Frustrating spins 1/2 on a 10-site fragment of the simple cubic lattice

All 10 sites have spin s = 1/2. H = Σ J Sᵢ·Sⱼ over 12 bonds:
J = 1 on 1–6, 3–8, 4–9, 6–7, 7–8, 7–9
J = −1 on 1–2, 2–3, 2–4, 5–7, 5–10
J = x on 2–7
As x rises from 0, bound the first point x* at which the ground state's total spin changes.

Bounds are rounded outwards (lower ones down, upper ones up), and the intercepts and slopes of the states' lines are rounded up. Percentages come from the printed bounds.

Write H = A + xB. For x ≤ 0, Lieb–Mattis applies to the sublattices {1…5,7,10} and {6,8,9}, of spins 7×1/2 = 7/2 and 3×1/2 = 3/2, so S = 2. Let E be the lowest energy with S = 2, and F that of the other 5 sectors. Certified diagonalization (<0.1 s) gives, at x = 0:
S | multiplets | energy ≥ | slope ⟨B⟩ ≤
0 | 42 | −3.468 | 0.113
1 | 90 | −3.608 | 0.154
2 | 75 | −3.780 | 0.225
3 | 35 | −2.826 | 0.167
4 | 9 | −1.731 | 0.054
5 | 1 | 0.249 | 0.251

Split B into solvable pieces:
  S₂·S₇ ≥ −(1/2)×(1/2 + 1) = −0.75
So B ≥ −0.75. By Weyl, F ≥ −3.608 − 0.75x while E's state at x = 0 gives E ≤ −3.779 + 0.225x, so x* ≥ 0.171/0.975 ≥ 0.175.

E and F are concave, so they lie above their chords and below their states' lines ⟨A⟩ + x⟨B⟩. The spin holds while one of E's lines is under F's chords, and has changed once one of F's lines is under E's chords. A coarse scan first finds the spin changed at x = 1.5, so start there.
x = 1.5: E ≥ −3.509 with line −3.623 + 0.077x, and F ≥ −3.767 (S = 1) with line −2.901 − 0.576x.
  −3.779 + 0.225x minus F's chord is −0.171 at 0 and 0.3255 at 1.5, so x* ≥ 1.5×0.171/0.4965 ≥ 0.51.
  −2.901 − 0.576x minus E's chord is 0.879 at 0 and −0.256 at 1.5, so x* ≤ 1.5×0.879/1.135 ≤ 1.17.
x = 1: E ≥ −3.575 with line −3.746 + 0.172x, and F ≥ −3.567 (S = 1) with line −3.38 − 0.185x.
  [0, 1] is safe: at worst, at 1, −3.574 < −3.567.
  −3.746 + 0.172x minus F's chord is −0.007 at 1 and 0.279 at 1.5, so x* ≥ 1 + 0.5×0.007/0.286 ≥ 1.012.
  −3.38 − 0.185x minus E's chord is 0.01 at 1 and −0.1485 at 1.5, so x* ≤ 1 + 0.5×0.01/0.1585 ≤ 1.032.
x = 1.04: E ≥ −3.5679 with line −3.7415 + 0.167x, and F ≥ −3.5743 (S = 1) with line −3.3458 − 0.2196x.
  −3.7415 + 0.167x minus F's chord is −0.0075 at 1 and 0.00648 at 1.04, so x* ≥ 1 + 0.04×0.0075/0.01398 ≥ 1.0214.
  −3.3458 − 0.2196x minus E's chord is 0.0096 at 1 and −0.006284 at 1.04, so x* ≤ 1 + 0.04×0.0096/0.015884 ≤ 1.0242.

So 1.0214 ≤ x* ≤ 1.0242. The width is 0.27% of the lower end, and Weyl's bound reached 17% of that end. To first order in x, S = 1 would cross at (−3.608 + 3.78)/(0.225 − 0.154) ≈ 2.42. Classical spins start to cant near 1.00. Further diagonalization finds a ground state with S = 1 at x = 1.03, 1.5, 2, 3, 5 and 10.